Anticommuting sets for a compass model in a field on an infinite decorated chain of three sites per cell

Each site has a spin ½ with Pauli matrices X, Y, Z, and a string is a product of these. H is the sum of h over all shifts of the site numbers by multiples of 3. Enclose the ground-state energy per cell, e₀, for
  (a) h = −4X₁X₂ − 2Z₁Z₄ − Z₂Z₃ − Z₂Z₆ − 2Y₃Y₅ − 4X₃X₆ − Y₁ − 2Y₂ − 2Y₃
  (b) h = X₁X₂ − 3Z₁Z₄ − Z₂Z₃ − 3X₂X₆ + Y₃Y₅ − X₃X₆ − Y₁ − Y₂ − Y₃
  (c) h = −2X₁X₂ − 2Z₁Z₄ − 2Z₂Z₃ − 2Y₂Y₆ − 2Z₃Z₅ − 2X₃X₆ − X₁ − X₂ − X₃

Bounds are rounded outwards (lower ones down, upper ones up). Percentages come from the rounded numbers as printed.

(a) Giving each term its own lowest eigenvalue, e₀ ≥ −19. After averaging the state over shifts, a string and its shifts have the same mean. These terms anticommute:
  X₁X₂ with Z₁Z₄, Z₂Z₃, Z₂Z₆, Y₁, Y₂
  Z₁Z₄ with Y₁, X₄X₅, Y₄
  Z₂Z₃ with Y₃Y₅, X₃X₆, Y₂, Y₃
  Z₂Z₆ with X₃X₆, Y₂, Y₆Y₈, X₆X₉, Y₆
  Y₃Y₅ with X₃X₆, X₄X₅, Z₅Z₆, Z₅Z₉
  X₃X₆ with Y₃, Z₅Z₆, Y₆Y₈, Y₆
A sum Σ aP of mutually anticommuting strings squares to Σ a², so it is at least −√(Σ a²). Splitting the terms into such groups,
  −Y₁ − 4X₁X₂ − 2Z₁Z₄ ≥ −√(1 + 16 + 4) = −√21
  −Z₂Z₃ − 2Y₃ − 4X₃X₆ ≥ −√(1 + 4 + 16) = −√21
  −2Y₃Y₅ − Z₅Z₉ ≥ −√(4 + 1) = −√5
  −2Y₂ ≥ −2
and e₀ ≥ −2 − √5 − 2√21 ≥ −13.4013.

Putting a = ⟨P⟩ gives Σ⟨P⟩² ≤ 1 on any such set. These inequalities can be added with weights, even where the sets overlap. The weighted sets
  1 × {X₁X₂, Z₂Z₃, Y₂}
  2 × {X₁X₂, Z₁Z₄, Y₁}
  2 × {Z₂Z₃, Y₃Y₅, X₃X₆}
  1 × {X₁X₂, Z₂Z₆, Y₂}
  2 × {Z₂Z₆, X₃X₆, Y₆}
add up to 4⟨X₁X₂⟩² + 2⟨Z₁Z₄⟩² + 3⟨Z₂Z₃⟩² + 3⟨Z₂Z₆⟩² + 2⟨Y₃Y₅⟩² + 4⟨X₃X₆⟩² + 2⟨Y₁⟩² + 2⟨Y₂⟩² + 2⟨Y₃⟩² ≤ 8. By Cauchy–Schwarz, with each squared coupling divided by its coefficient in that sum,
  ⟨h⟩² ≤ 8·(16/4 + 4/2 + 1/3 + 1/3 + 4/2 + 16/4 + 1/2 + 4/2 + 4/2) = 412/3,
so e₀ ≥ −11.7190.

For an upper bound, take these blocks side by side (unnormalized, with Z = 1 on ↑), repeated every three sites:
  −5i|↑↑⟩ + 5|↑↓⟩ + 2|↓↑⟩ − i|↓↓⟩ on sites 1 and 2, with ⟨Y₁⟩ = 2/11, ⟨Z₁⟩ = 9/11, ⟨Y₂⟩ = 46/55, ⟨Z₂⟩ = 3/55, ⟨X₁X₂⟩ = 6/11
  7|↑⟩ + (−6 + 3i)|↓⟩ on site 3, with ⟨X₃⟩ = −42/47, ⟨Y₃⟩ = 21/47, ⟨Z₃⟩ = 2/47
A term's mean is the product of its parts' means in the blocks. This gives ⟨h⟩ = −4·(6/11) − 2·(9/11)·(9/11) − (3/55)·(2/47) − (3/55)·(2/47) − 2·(21/47)·(46/55) − 4·(−42/47)·(−42/47) − 2/11 − 2·(46/55) − 2·(21/47) ≤ −10.2150.

Hence −11.7190 ≤ e₀ ≤ −10.2150, a gap of 15% of the trial energy's depth below the spectrum's mean (at 0). A ring of 12 sites gives −10.548 (uncertified).

(b) Term by term, e₀ ≥ −13. These terms anticommute:
  X₁X₂ with Z₁Z₄, Z₂Z₃, Y₁, Y₂
  Z₁Z₄ with Y₁, X₄X₅, Y₄
  Z₂Z₃ with X₂X₆, Y₃Y₅, X₃X₆, Y₂, Y₃
  X₂X₆ with Y₂, Z₅Z₆, Y₆Y₈, Y₆
  Y₃Y₅ with X₃X₆, X₄X₅, Z₅Z₆, X₅X₉
  X₃X₆ with Y₃, Z₅Z₆, Y₆Y₈, Y₆
Grouping the terms,
  −Y₁ + X₁X₂ − 3Z₁Z₄ ≥ −√(1 + 1 + 9) = −√11
  −Y₃ − X₃X₆ ≥ −√(1 + 1) = −√2
  −3X₂X₆ − Z₅Z₆ + Y₆Y₈ ≥ −√(9 + 1 + 1) = −√11
  −Y₂ ≥ −1
and e₀ ≥ −1 − √2 − 2√11 ≥ −9.0475.

The weighted sets
  8 × {X₁X₂, Z₁Z₄, Y₁}
  4 × {Z₂Z₃, X₂X₆, Y₂}
  3 × {Z₂Z₃, Y₃Y₅, X₃X₆}
  4 × {X₂X₆, Z₅Z₆, Y₆}
  1 × {X₂X₆, Z₅Z₆, Y₆Y₈}
add up to 8⟨X₁X₂⟩² + 8⟨Z₁Z₄⟩² + 12⟨Z₂Z₃⟩² + 9⟨X₂X₆⟩² + 4⟨Y₃Y₅⟩² + 3⟨X₃X₆⟩² + 8⟨Y₁⟩² + 4⟨Y₂⟩² + 4⟨Y₃⟩² ≤ 20. By Cauchy–Schwarz,
  ⟨h⟩² ≤ 20·(1/8 + 9/8 + 1/12 + 9/9 + 1/4 + 1/3 + 1/8 + 1/4 + 1/4) = 425/6,
so e₀ ≥ −8.4163.

For an upper bound, take these blocks side by side, repeated every three sites:
  7|↑⟩ + (−1 + i)|↓⟩ on site 1, with ⟨X₁⟩ = −14/51, ⟨Y₁⟩ = 14/51, ⟨Z₁⟩ = 47/51
  4|↑⟩ + (4 + i)|↓⟩ on site 2, with ⟨X₂⟩ = 32/33, ⟨Y₂⟩ = 8/33, ⟨Z₂⟩ = −1/33
  5|↑⟩ + (5 + i)|↓⟩ on site 3, with ⟨X₃⟩ = 50/51, ⟨Y₃⟩ = 10/51, ⟨Z₃⟩ = −1/51
This gives ⟨h⟩ = (−14/51)·(32/33) − 3·(47/51)·(47/51) − (−1/33)·(−1/51) − 3·(32/33)·(50/51) + (10/51)·(8/33) − (50/51)·(50/51) − 14/51 − 8/33 − 10/51 ≤ −7.2933.

Hence −8.4163 ≤ e₀ ≤ −7.2933, a gap of 15% of the trial energy's depth below the spectrum's mean (at 0). A ring of 12 sites gives −7.513.

(c) Term by term, e₀ ≥ −15. These terms anticommute:
  X₁X₂ with Z₁Z₄, Z₂Z₃, Y₂Y₆
  Z₁Z₄ with X₁, X₄X₅, X₄
  Z₂Z₃ with Y₂Y₆, X₃X₆, X₂, X₃
  Y₂Y₆ with X₃X₆, X₂, Z₅Z₆, Z₆Z₈, X₆X₉, X₆
  Z₃Z₅ with X₃X₆, X₃, X₄X₅, Y₅Y₉, X₅
  X₃X₆ with Z₅Z₆, Z₆Z₈
Grouping the terms,
  −2X₁X₂ − 2Z₁Z₄ ≥ −√(4 + 4) = −2√2
  −X₃ − 2Z₃Z₅ ≥ −√(1 + 4) = −√5
  −2Z₂Z₃ − 2X₃X₆ − 2Y₂Y₆ ≥ −√(4 + 4 + 4) = −2√3
  −X₁ − X₂ ≥ −2 (term by term)
and e₀ ≥ −2 − 2√2 − 2√3 − √5 ≥ −10.5286.

The weighted sets
  2 × {X₁X₂, Z₁Z₄}
  2 × {Z₁Z₄, X₁}
  2 × {X₁X₂, Z₂Z₃, Y₂Y₆}
  2 × {Z₂Z₃, Y₂Y₆, X₂}
  1 × {Y₂Y₆, Z₅Z₆, X₆}
  4 × {Y₂Y₆, X₃X₆, Z₆Z₈}
  1 × {Y₂Y₆, Z₆Z₈, X₆}
add up to 4⟨X₁X₂⟩² + 4⟨Z₁Z₄⟩² + 5⟨Z₂Z₃⟩² + 10⟨Y₂Y₆⟩² + 5⟨Z₃Z₅⟩² + 4⟨X₃X₆⟩² + 2⟨X₁⟩² + 2⟨X₂⟩² + 2⟨X₃⟩² ≤ 14. By Cauchy–Schwarz,
  ⟨h⟩² ≤ 14·(4/4 + 4/4 + 4/5 + 4/10 + 4/5 + 4/4 + 1/2 + 1/2 + 1/2) = 91,
so e₀ ≥ −√91 ≥ −9.5394.

For an upper bound, take the state, repeated every three sites:
  7|↑↑↑⟩ + 4|↑↑↓⟩ + 3|↑↓↑⟩ + |↑↓↓⟩ + 2|↓↑↑⟩ + |↓↑↓⟩ + 2|↓↓↑⟩ + |↓↓↓⟩ on sites 1, 2 and 6, with ⟨X₁⟩ = ⟨X₁X₂⟩ = 10/17, ⟨Z₁⟩ = 13/17, ⟨X₂⟩ = 12/17, ⟨Z₂⟩ = 11/17, ⟨X₆⟩ = 14/17, ⟨Z₆⟩ = 47/85, ⟨Y₂Y₆⟩ = 2/17
This gives ⟨h⟩ = −2·(10/17) − 2·(13/17)·(13/17) − 2·(11/17)·(47/85) − 2·(2/17) − 2·(47/85)·(11/17) − 2·(14/17)·(14/17) − 10/17 − 12/17 − 14/17 ≤ −7.4865.

Hence −9.5394 ≤ e₀ ≤ −7.4865, a gap of 27% of the trial energy's depth below the spectrum's mean (at 0). A ring of 12 sites gives −8.175.